Four electrons on a ring with a barrier

Four electrons (ħ = m = 1) move in the continuum on a ring of circumference 10, with −5 ≤ x ≤ 5, in the potential v(x) = χ[−0.5, 0.5], where χ is 1 on its interval and 0 elsewhere. They have the softened Coulomb repulsion w(r) = 0.5/√(r² + 0.25) along the chord r = (10/π)|sin(πΔx/10)|. E is the lowest singlet without flux. What does a flux Φ of half a quantum do?

Bounds, including those on w and one-electron levels, are rounded outwards (lower ones down, upper ones up). Gaps come from the printed numbers.

The lowest one-electron levels are:
Φ | orbital | free wavenumber | energy to first order in v | certified at least
0 | 1 | 0 | 0 + 0.100 | 0.038
0 | 2, 3 | ±(1/5)π | 0.197 + 0.100 ± 0.094 | 0.202, 0.348
0 | 4, 5 | ±(2/5)π | 0.790 + 0.100 ± 0.076 | 0.810, 0.979
½ | 1, 2 | ±(1/10)π | 0.049 + 0.100 ± 0.098 | 0.050, 0.154
½ | 3, 4 | ±(3/10)π | 0.444 + 0.100 ± 0.086 | 0.456, 0.622
Dropping w gives E ≥ 2 × 0.038 + 2 × 0.202 = 0.480, and w ≥ w(10/π) ≥ 0.155 for each of six pairs raises that to 1.410.

A preliminary trial state gives E ≤ 2.16. Bazley's inequality w ≥ P[P(w + c)⁻¹P]⁻¹P − c holds for any projection P and shift c > 0. If P keeps the orbital products with energy under the cutoff 2.16 + 6c, all others stay at or above 2.16, and a finite matrix gives the bound. Projected singly, the pairs in the orbitals (1,1,2,2), even or odd under exchange, would trade means for harmonic means:
pair | number | ⟨w⟩ | 1/⟨1/(w + 0.05)⟩ − 0.05
(1,1) even | 1 | 0.364 | 0.271
(1,2) odd | 3 | 0.326 − 0.131 ≈ 0.195 | 0.184
(1,2) even | 1 | 0.326 + 0.131 ≈ 0.457 | 0.350
(2,2) even | 1 | 0.360 | 0.253
First order is about 0.480 + 0.364 + 3 × 0.195 + 0.457 + 0.360 ≈ 2.246. The cutoff 2.46 keeps 48 singlets and gives 2.104. The best trial state's main configurations in the first eight orbitals have these uncertified weights.
orbitals | energy | in that matrix's lowest state | in the best trial state
(1,1,2,2) | 2 × 0.038 + 2 × 0.202 = 0.480 | 0.9019 | 0.8784
(1,2,2,3) | 0.038 + 2 × 0.202 + 0.348 = 0.790 | 0.0301 | 0.0302
(1,1,3,3) | 2 × 0.038 + 2 × 0.348 = 0.772 | 0.0215 | 0.0291
(1,2,3,4) | 0.038 + 0.202 + 0.348 + 0.810 = 1.398 | 0.0132 | 0.0191
(2,2,3,3) | 2 × 0.202 + 2 × 0.348 = 1.100 | 0.0131 | 0.0136
(1,1,2,4) | 2 × 0.038 + 0.202 + 0.810 = 1.088 | 0.0092 | 0.0103
(1,2,2,5) | 0.038 + 2 × 0.202 + 0.979 = 1.421 | 0.0019 | 0.0028
all others | – | 0.0091 | 0.0165

Rayleigh–Ritz gives upper bounds, and gaps are relative to w's effect, 1.67.
c | cutoff | states | lower | upper | gap | time
0.05 | 2.46 | 48 | 2.104 | 2.158 | 3.2% | 0.10 s
0.3 | 3.96 | 133 | 2.132 | 2.153 | 1.3% | 0.16 s
0.7 | 6.36 | 375 | 2.1439 | 2.1496 | 0.34% | 0.33 s
1.5 | 11.16 | 1228 | 2.1477 | 2.1489 | 0.072% | 2.3 s
At the fixed cutoff 6.36, c = 0.035 gives 2.1368, c = 0.35 gives 2.1416, c = 0.7 gives 2.1439 and c = 0.77 gives only the omitted states' 6.36 − 6 × 0.77 = 1.74. Altogether 2.1477 ≤ E ≤ 2.1489.

The same method encloses the other states.
state | bound without w | main orbitals and weight | lower | upper | minus E
lowest triplet at Φ = 0 | 0.626 | (1,1,2,3), 94% | 2.20173 | 2.20262 | [0.05283, 0.05492]
lowest quintet at Φ = 0 | 1.398 | (1,2,3,4), 99% | 2.747645 | 2.747719 | [0.598745, 0.600019]
lowest singlet at Φ = ½ | 0.408 | (1,1,2,2), 92% | 2.05222 | 2.05320 | [−0.09668, −0.09450]
lowest triplet at Φ = ½ | 0.710 | (1,1,2,3), 92% | 2.29342 | 2.29429 | [0.14452, 0.14659]
lowest quintet at Φ = ½ | 1.282 | (1,2,3,4), 99% | 2.634318 | 2.634399 | [0.485418, 0.486699]
The flux lowers the ground state by between 0.09450 and 0.09668. The ground state is a singlet at both fluxes.

Other repulsions give:
w | ground state at Φ = 0 | at Φ = ½ | shift
0.05/√(r² + 0.25) | singlet [0.65820, 0.65833] | singlet [0.58211, 0.58223] | [−0.07622, −0.07597]
0.125/√(r² + 0.25) | singlet [0.91673, 0.91726] | singlet [0.83610, 0.83662] | [−0.08116, −0.08011]
0.25/√(r² + 0.25) | singlet [1.3372, 1.3386] | singlet [1.2503, 1.2516] | [−0.0883, −0.0856]
0.75/√(r² + 0.25) | singlet [2.9200, 2.9254] | singlet [2.8203, 2.8252] | [−0.1051, −0.0948]